Ising network of six spins with a mode that stretches three bonds

With Pauli matrices X, Y, Z, and no cut-off on the quanta, whose energy is the unit,
H = h + a†a + gV(a + a†), g = 0.3,
h = 0.25(X₁ + X₂ + X₃ + X₄ + X₅ + X₆) − 0.25(Z₁Z₂ + Z₁Z₄ + Z₁Z₆ + Z₂Z₃ + Z₂Z₅ + Z₂Z₆ + Z₃Z₄ + Z₃Z₅ + Z₃Z₆ + Z₄Z₅ + Z₅Z₆),
V = Z₁Z₆ + Z₂Z₃ + Z₄Z₅.
Enclose the lowest energy E.

Bounds are rounded outwards (lower ones down, upper ones up). Gaps come from the printed numbers.

h has the lowest level −2.961. With |A|² = A†A, dropping |a + gV|² leaves h − 0.09V² ≥ −3.712, where
V² = 3 + 2(Z₁Z₂Z₃Z₆ + Z₁Z₄Z₅Z₆ + Z₂Z₃Z₄Z₅).
The bound ignores the commutators
C = [h, V] = −0.5i(Y₁Z₆ + Z₁Y₆ + Y₂Z₃ + Z₂Y₃ + Y₄Z₅ + Z₄Y₅),
D = [V, C] = −X₁ − X₂ − X₃ − X₄ − X₅ − X₆,
C†C = 1.5 + 0.5(X₁X₆ + X₂X₃ + X₄X₅) + 0.5(Y₁Y₂Z₃Z₆ + Y₁Z₂Y₃Z₆ + Z₁Y₂Z₃Y₆ + Z₁Z₂Y₃Y₆ + Y₁Y₄Z₅Z₆ + Y₁Z₄Y₅Z₆ + Z₁Y₄Z₅Y₆ + Z₁Z₄Y₅Y₆ + Y₂Z₃Y₄Z₅ + Y₂Z₃Z₄Y₅ + Z₂Y₃Y₄Z₅ + Z₂Y₃Z₄Y₅).

Eigenstates have ⟨[H, Va]⟩ = ⟨(C − V)a − gV²⟩ = 0. Adding cg times this and its adjoint turns the square into |a + g(1 − c)V − gcC|², and leaves h − g²[(1 + c²)V² − c(1 − c)D + c²C†C]. Its lowest level, a lower bound on E for any c, is at least −3.710 at c = 0.02, −3.709 at 0.03, −3.709 at 0.05, −3.711 at 0.1 and −3.718 at 0.15 (near the best of eleven values tried, 20 ms in all). For c = 0.05 the operator is
h − 0.090225V² + 0.004275D − 0.000225C†C = −0.2710125 + 0.245725(X₁ + X₂ + X₃ + X₄ + X₅ + X₆) − 0.25(Z₁Z₂ + Z₁Z₄ + Z₁Z₆ + Z₂Z₃ + Z₂Z₅ + Z₂Z₆ + Z₃Z₄ + Z₃Z₅ + Z₃Z₆ + Z₄Z₅ + Z₅Z₆) − 0.0001125(X₁X₆ + X₂X₃ + X₄X₅) − 0.0001125(Y₁Y₂Z₃Z₆ + Y₁Z₂Y₃Z₆ + Z₁Y₂Z₃Y₆ + Z₁Z₂Y₃Y₆ + Y₁Y₄Z₅Z₆ + Y₁Z₄Y₅Z₆ + Z₁Y₄Z₅Y₆ + Z₁Z₄Y₅Y₆ + Y₂Z₃Y₄Z₅ + Y₂Z₃Z₄Y₅ + Z₂Y₃Y₄Z₅ + Z₂Y₃Z₄Y₅) − 0.18045(Z₁Z₂Z₃Z₆ + Z₁Z₄Z₅Z₆ + Z₂Z₃Z₄Z₅).

The adiabatic bound works with the coordinate q = (a + a†)/2 instead. The zero-point energy of an oscillator of frequency κ gives a†a ≥ (1 − κ²)q² − (1 − κ)/2, and what is left can be minimized at each q. The lowest level of h + 0.6qV is concave in q, so it lies above its chords, and its slope is at most 1.8 in size. At q = −1.2, −1, …, 1.2 it is at least −5.026, −4.676, −4.327, −3.98, −3.636, −3.296, −2.962, −2.638, −2.332, −2.077, −2.002, −2.149, −2.385. With κ = 0.3 the worst piece is −2.931 + 1.745q + 0.91q² − 0.35, at q ≈ −0.959, so E ≥ −4.118. A finer and wider grid gives −4.117 at κ = 0.3, and a coherent state at q = −0.85 gives E ≤ −3.690.

Ritz gives −3.444 with 1 quantum, −3.617 with 2, −3.6919 with 4 and −3.6961888 with 8. From below, E ≥ x if every 64×64 pivot Fₙ = h + n − x − (n + 1)g²VFₙ₊₁⁻¹V is positive, where a completed square shows Fₙ ≥ n/2 for large n. With that and Ritz at 17 quanta, E is in [−3.6961900, −3.6961899] (0.1 s). Relative to the shift from h's level (≈ 0.735) the gaps are 2.2% (square), 1.7% (commutator) and 57% (adiabatic).

uncertified means | h | V² | D | C†C
lowest level at c = 0 | −2.94 | 8.52 | 1.24 | 1.54
at c = 0.05 | −2.94 | 8.53 | 1.21 | 1.54
Ritz state, with ⟨a†a⟩ ≈ 0.76 | −2.93 | 8.60 | 1.11 | 1.57

As g varies, with the lower bounds on the left:
g | square | commutator (c) | adiabatic (κ) | E | coherent state
0.075 | −3.007 | −3.007 (0.05) | −3.182 (0.8) | [−3.006, −3.005] | −3.004
0.15 | −3.145 | −3.144 (0.05) | −3.438 (0.6) | [−3.139, −3.138] | −3.135
0.225 | −3.379 | −3.377 (0.05) | −3.743 (0.4) | [−3.368, −3.367] | −3.362
0.3 | −3.712 | −3.709 (0.05) | −4.117 (0.3) | [−3.697, −3.696] | −3.690
0.45 | −4.684 | −4.681 (0.03) | −5.128 (0.15) | [−4.666, −4.665] | −4.661
0.6 | −6.071 | −6.068 (0.03) | −6.534 (0.1) | [−6.054, −6.053] | −6.051